Moment hierarchy for the mixed-spin (1/2, 1) Heisenberg model on a bond-depleted checkerboard lattice, J = (1, 1, 1)

Spins 1/2 (A and B sites) and 1 (C sites) sit on an infinite checkerboard lattice with 1/3 of its bonds removed. Its 2D cell has four sites (A, B1, B2, C), and B1(0,−1) is B1 shifted by (0,−1) cells. Each cell's eight bonds form three symmetry classes:
class 1, J₁ = 1: A–B1, A–B1(0,−1), A–B2, A–B2(−1,0) (making a connected net)
class 2, J₂ = 1: A–C, A–C(−1,−1) (making chains)
class 3, J₃ = 1: B1–B2, B1–B2(−1,1) (making chains)
H = Σ J Sᵢ·Sⱼ counts each bond once, with ħ = 1. Bound the ground-state energy per site, e.

Bounds and proved ranges are rounded outwards (lower ends down, upper ends up). Gaps and percentages come from the printed numbers.

Let c₁, c₂, c₃ be the means of ⟨S·S⟩ over each class. Then e = c₁ + 0.5 c₂ + 0.5 c₃. Adding angular momenta shows 2c₂ ≥ −3/2 on a two-arm star (A, C, C(−1,−1)) and 2c₁ + c₃ ≥ −3/4 on a triangle (A, B1, B2). Multiplying by 0.25 and 0.5 and summing gives e ≥ −0.7500.

Any state bounds e from above. These repeat a unit along the given cell vectors, perhaps with commuting or disjoint gates on top, so that interval arithmetic can evaluate them on the infinite lattice.
optimized unit | repeated by | e ≤
four unentangled spins | (1,0) (0,1) | −0.4375 + 10⁻⁶
four spins with 8 commuting gates exp(−iθSᶻSᶻ), one a bond, in local axes | (1,0) (0,1) | −0.5825
one 12-site cluster | (1,0) (0,3) | −0.5502
one 12-site cluster joined by three 4-site gates | (1,0) (0,3) | −0.6047

The matrix ⟨P†Q⟩ over any list of operators is positive semidefinite in every state. A ground state averaged over symmetries keeps its energy, so entries can be equated under translations and 4 point operations, and many vanish or coincide by spin symmetries and time reversal. Optimizing over the remaining entries, or moments, is a semidefinite program, whose dual certificate is verified in interval arithmetic. Lists are centred on A, B1 and C, with 1 included, and reach is the sum of an operator's sites' distances from the centre, in bonds. For example, with A, B1, C as sites 0 to 2, the matrix's real part, summed over components, includes
P \ Q | S₀ | S₁ | S₂ | iS₀×S₁ | iS₀×S₂
S₀ | 3/4 | c₁ | c₂ | −c₁ | −c₂
S₁ | c₁ | 3/4 | ⟨S₁·S₂⟩ | c₁ | 0
S₂ | c₂ | ⟨S₁·S₂⟩ | 2 | 0 | c₂
iS₀×S₁ | −c₁ | c₁ | 0 | 3/8 − (1/2)c₁ | (1/2)⟨S₁·S₂⟩
iS₀×S₂ | −c₂ | 0 | c₂ | (1/2)⟨S₁·S₂⟩ | 1 − (1/2)c₂

rung | operators added (how many at each centre) | moments | e ≥ | relative gap to −0.6047 | uncertified c₁, c₂, c₃ | seconds
1 | Sᵢ to reach 1 (7+5+3) | 12 | −1.1749 | 94% | −0.37, −1.22, −0.38 | <0.1
2 | Sᵢ to reach 3 (43+37+29) | 109 | −1.1749 | 94% | −0.37, −1.22, −0.38 | <0.1
3 | Sᵢ·Sⱼ on bonds to reach 4 (22+22+16) | 204 | −0.7966 | 32% | −0.13, −0.84, −0.48 | <0.1
4 | Sᵢ×Sⱼ on bonds to reach 4 (22+22+16) | 386 | −0.6986 | 16% | −0.16, −0.72, −0.36 | 0.2
5 | rank-2 SᵢSⱼ on bonds to reach 4 (22+22+16) | 386 | −0.6986 | 16% | −0.16, −0.72, −0.36 | 0.2
6 | products of spins two steps apart to reach 2 (69+48+33) | 898 | −0.6680 | 10% | −0.12, −0.70, −0.41 | 0.6
7 | three-spin products to reach 2 (60+24+4) | 1147 | −0.6597 | 9.1% | −0.10, −0.70, −0.41 | 1
8 | Sᵢ×Sⱼ on bonds to reach 6 (68+58+42); products of spins two steps apart to reach 3 (93+84+33); three-spin products to reach 4 (132+120+44) | 4370 | −0.6485 | 7.2% | −0.10, −0.70, −0.40 | 23
Rank 2 is the symmetric traceless part of the tensor product, and pairs two steps apart get all three products. Three-spin products live on connected triples, as Sᵢ(Sⱼ·Sₖ) and Sᵢ·(Sⱼ×Sₖ). The levels of a two-arm star require 2c₂ ≥ −1.5, but rungs 1, 2 and 3 have −2.44, −2.44 and −1.68. Rung 4 has −1.44.

Starting from rung 7's −0.6597, each group of operators is either dropped or extended by one shell, and the extensions' gains were used to choose rung 8:
operators | e ≥ if dropped | next reach (how many) | moments | e ≥ if extended
Sᵢ | −0.6688 | 4 (73+71+63) | 1807 | −0.6591
Sᵢ·Sⱼ on bonds | −0.6607 | 5 (56+46+34) | 1499 | −0.6592
Sᵢ×Sⱼ on bonds | −0.6681 | 5 (56+46+34) | 1849 | −0.6569
rank-2 SᵢSⱼ on bonds | −0.6597 | 5 (56+46+34) | 2201 | −0.6597
products of spins two steps apart | −0.6673 | 3 (93+84+33) | 1573 | −0.6568
three-spin products | −0.6680 | 3 (100+72+44) | 1452 | −0.6547
Dropping Sᵢ costs most, 0.0091 or 17% of that rung's gap. Of the extensions that were run, that of three-spin products gains most, 0.005 or 9.1% of that rung's gap. Adding Sᵢ·Sⱼ on bonds gained 0.3783 at first, but only 0.001 of that is lost by dropping them now.

Rung 8 raises the −0.7500 worked out above to −0.6485, with a separate certificate that isn't printed. So −0.6485 ≤ e ≤ −0.6047, which is 0.1672 to 0.2110 below the unentangled state's −0.4375. Diagonalizing 16 sites with periods (2,0) (0,2) gives an uncertified −0.6342. Minimizing and maximizing a mean under rung 7 and e ≤ −0.6047 bounds it too.
symmetry-averaged mean | rung 8, uncertified | best trial state | proved range
c₁ | −0.099 | −0.075 | −0.215 to −0.001
c₂ | −0.701 | −0.696 | −0.740 to −0.519
c₃ | −0.398 | −0.364 | −0.468 to −0.161
S·S on A–A(1,0) (2 steps) | 0.108 | not run | ≥ −0.266
S·S on A–B1(−1,0) (2 steps) | 0.003 | not run | −0.184 to 0.243
S·S on A–C(−1,0) (3 steps) | −0.279 | not run | ≥ −0.716
S·S on A–B1(1,0) (3 steps) | −0.055 | not run | not run
S·S on A–C(−2,0) (4 steps) | −0.078 | not run | not run

At other values of J₃, rung 7 and a state with commuting gates, its repeating unit and angles chosen afresh for each row, give these bounds, beside the rung's uncertified means:
J₃ | e ≥ | e ≤ | relative gap | c₁ | c₂ | c₃ | S·S on A–A(1,0)
0.25 | −0.5884 | −0.5800 | 1.4% | −0.31 | −0.62 | 0.24 | 0.18
0.5 | −0.5644 | −0.5503 | 2.6% | −0.19 | −0.66 | −0.17 | 0.07
0.75 | −0.6098 | −0.5484 | 11% | −0.12 | −0.69 | −0.39 | 0.08
1.25 | −0.7117 | −0.6252 | 14% | −0.09 | −0.71 | −0.42 | 0.10
1.5 | −0.7652 | −0.6710 | 14% | −0.08 | −0.71 | −0.43 | 0.11
2 | −0.8749 | −0.7667 | 14% | −0.07 | −0.72 | −0.44 | 0.12